A moment bootstrap for the symmetric periodic Anderson model on the diamond lattice at n = 2

Spin-½ electrons move on an infinite three-dimensional lattice with sites A and B in each cell. Each site i also has a second orbital, labelled i′. Each cell's bonds, with the far end's cell offset in brackets, are A–B, B–A(1,0,0), B–A(0,1,0), B–A(0,0,1). Each site has four bonds.

  H = −Σ_bonds t T_ij + Σ_sites [(U₂/2) q_i′² − v T_ii′],

with T_ij = Σ_σ (c†_iσ c_jσ + h.c.) and q_i = n_i − 1. Here t = 1, U₂ = 4 and v = 1. There are n = 2 electrons per site, or 4 per cell, and e is the ground-state energy per site. Which families of operators raise the lower bound on e most?

Bounds on e are rounded outwards (lower ones down, upper ones up). Gaps and percentages come from the rounded bounds.

For any operators O_a, the matrix ⟨O_a† O_b⟩ is positive semidefinite. The expectation values (moments) of a ground state averaged over the symmetries of H, particle–hole included, obey this. So the least energy of all symmetric moments that do, and that have the given density, is a lower bound, which a sum of squares certifies. Sites are named by position, so B100 is site B of cell (1,0,0). The equations of motion
  [c↑(A111), H] = −[c↑(B011) + c↑(B101) + c↑(B110) + c↑(A111′) + c↑(B111)],
  [c↑(A000′), H] = −c↑(A000) + 4(n↓(A000′) − ½) c↑(A000′)
suggest which O to try.

Positive density matrices on single bonds, kept throughout, give e ≥ −4.1889. At that optimum the amplitudes g = ⟨c†_i↑ c_j↑⟩ around the unprimed orbital of a site, with j = i′ included, have Σg² = 4 × 0.4812² + 0.1055² ≈ 0.937, above Pauli's limit ⟨n↑⟩(1 − ⟨n↑⟩) = 0.500 × 0.500 ≈ 0.250. Operators are taken from windows: those of radius 0 and 1, counted in bonds, around the sites A000 B000 A001 hold 3 and 11 sites. Taking as O every c_i and c†_i in the largest window gives −2.4928. That optimum has Σg² = 4 × 0.199² + 0.272² ≈ 0.232. The orbital is empty, spin up, spin down or doubly occupied with probabilities 0.102, 0.398, 0.398 and 0.102, for which Cauchy–Schwarz allows 0.398(√0.102 + √0.102)² ≈ 0.162, so no state has these moments. Adding all on-site c†cc gives −2.2575.

Upper bounds come from trial states. Uncorrelated sites, filled at random so as to minimize just the on-site terms, have energy about −1.2361. A Hartree–Fock state (local spins up to 0.44 per orbital, hardly any net spin) gives e ≤ −2.1286. Separate rods holding 5/8 of the bonds, in matrix-product states of bond dimension 50, give e ≤ −1.8473. A gap is the distance from a lower bound to −2.1286, relative to the energy −1.2361 + 2.1286 = 0.8925 gained over the uncorrelated sites.

Each round now tries every remaining family and keeps the best. One-site operators fill the window of radius 1, and the others that of radius 0, which has 2 bonds. Here a pair i, j is a bond; a triple i, j, k is any three connected sites; b_iσ = (2n_i,−σ − 1)c_iσ; S is the spin. Adjoints and all spin components are included, and an index may be primed. A ground state also has ⟨[H, O]⟩ = 0, which is tried for number-conserving O of low degree whose equation needs no new moments. Each entry is the rise of the rounded lower bound, in percent of the distance 0.1289 from −2.2575 to the upper bound, and 0 stands for anything under 0.05.
family | new moments at first | round 1 | round 2 | round 3 | round 4
{n_i, n_i², S_i S_i′, c†_i c_i′, S_i, c†_i c_j} | 231 | 0 | 0 | 0 | 0
{c_i c_i, c_i c_j} | 67 | 0 | 0 | 0 | 0
q_i c_j | 137 | 0 | 0.1 | 0.1 | 0.2
S_i c_j | 167 | 0.4 | 0.4 | kept | kept
c†_i c_j c_j | 139 | 0.1 | 0.1 | 0.2 | kept
S_i S_j | 16 | 0 | 0 | 0 | 0
{c†_i b_j, b†_i b_j} | 100 | 0 | 0 | 0 | 0
q_i q_j c_k | 556 | 0 | 0 | 0 | 0
c_i c_j c_k | 52 | 0 | 0 | 0 | 0
⟨[H, O]⟩ = 0 | 0 | 1.1 | kept | kept | kept

In the ladder each row adds to those above it. The last columns are some uncertified means at one optimum. Sums and limits use their unrounded values.
added | moments | largest matrix | seconds for this solve alone | lower bound | gap | q_i′² | T_ii′ | T_ij | Σg² | its Cauchy–Schwarz limit
bonds only | 282 | 36 | 0.2 | −4.1889 | 231% | 0.041 | 0.422 | 1.925 | 0.937 | 0.250
c_i | 291 | 36 | 0.3 | −2.4928 | 41% | 0.094 | 1.089 | 0.795 | 0.232 | 0.162
on-site c†cc | 476 | 110 | 0.7 | −2.2575 | 14% | 0.120 | 0.856 | 0.820 | 0.214 | 0.249
⟨[H, O]⟩ = 0 | 476 | 110 | 0.8 | −2.2561 | 14% | 0.119 | 0.851 | 0.821 | 0.214 | 0.249
S_i c_j | 643 | 126 | 0.8 | −2.2556 | 14% | 0.119 | 0.854 | 0.820 | 0.214 | 0.249
c†_i c_j c_j | 798 | 142 | 1 | −2.2554 | 14% | 0.119 | 0.854 | 0.820 | 0.214 | 0.249
q_i c_j | 957 | 158 | 1 | −2.2552 | 14% | 0.119 | 0.853 | 0.820 | 0.214 | 0.249
all the others at once | 2242 | 182 | 9 | −2.2551 | 14% | 0.119 | 0.854 | 0.820 | 0.214 | 0.249
A spin with four neighbours has Σ_j S_i·S_j ≥ −1.5. In the row 'bonds only', the unprimed orbital of a site holds a spin with probability 0.502, which allows −0.753, yet the sum is −1.394. The later rows respect this to 0.01 on that orbital.

From the bound −2.2552 after round 4, leaving out c_i costs 0.6899; on-site c†cc costs 0.1297; ⟨[H, O]⟩ = 0 costs 0.0016; S_i c_j costs 0.0007; c†_i c_j c_j costs 0.0003; q_i c_j costs 0.0002.

The gap 0.1265 of the best bound splits among the terms of H by the difference of their uncertified means:
term | coefficient per site | mean in the bound | in the best trial state | part of the gap
q_i′² | 2 | 0.1194 | 0.1175 | −0.004
T_ii′ | −1 | 0.8544 | 0.7477 | 0.107
T_ij | −2 | 0.8198 | 0.8080 | 0.024

Result: −2.2551 ≤ e ≤ −2.1286, a gap of 14%.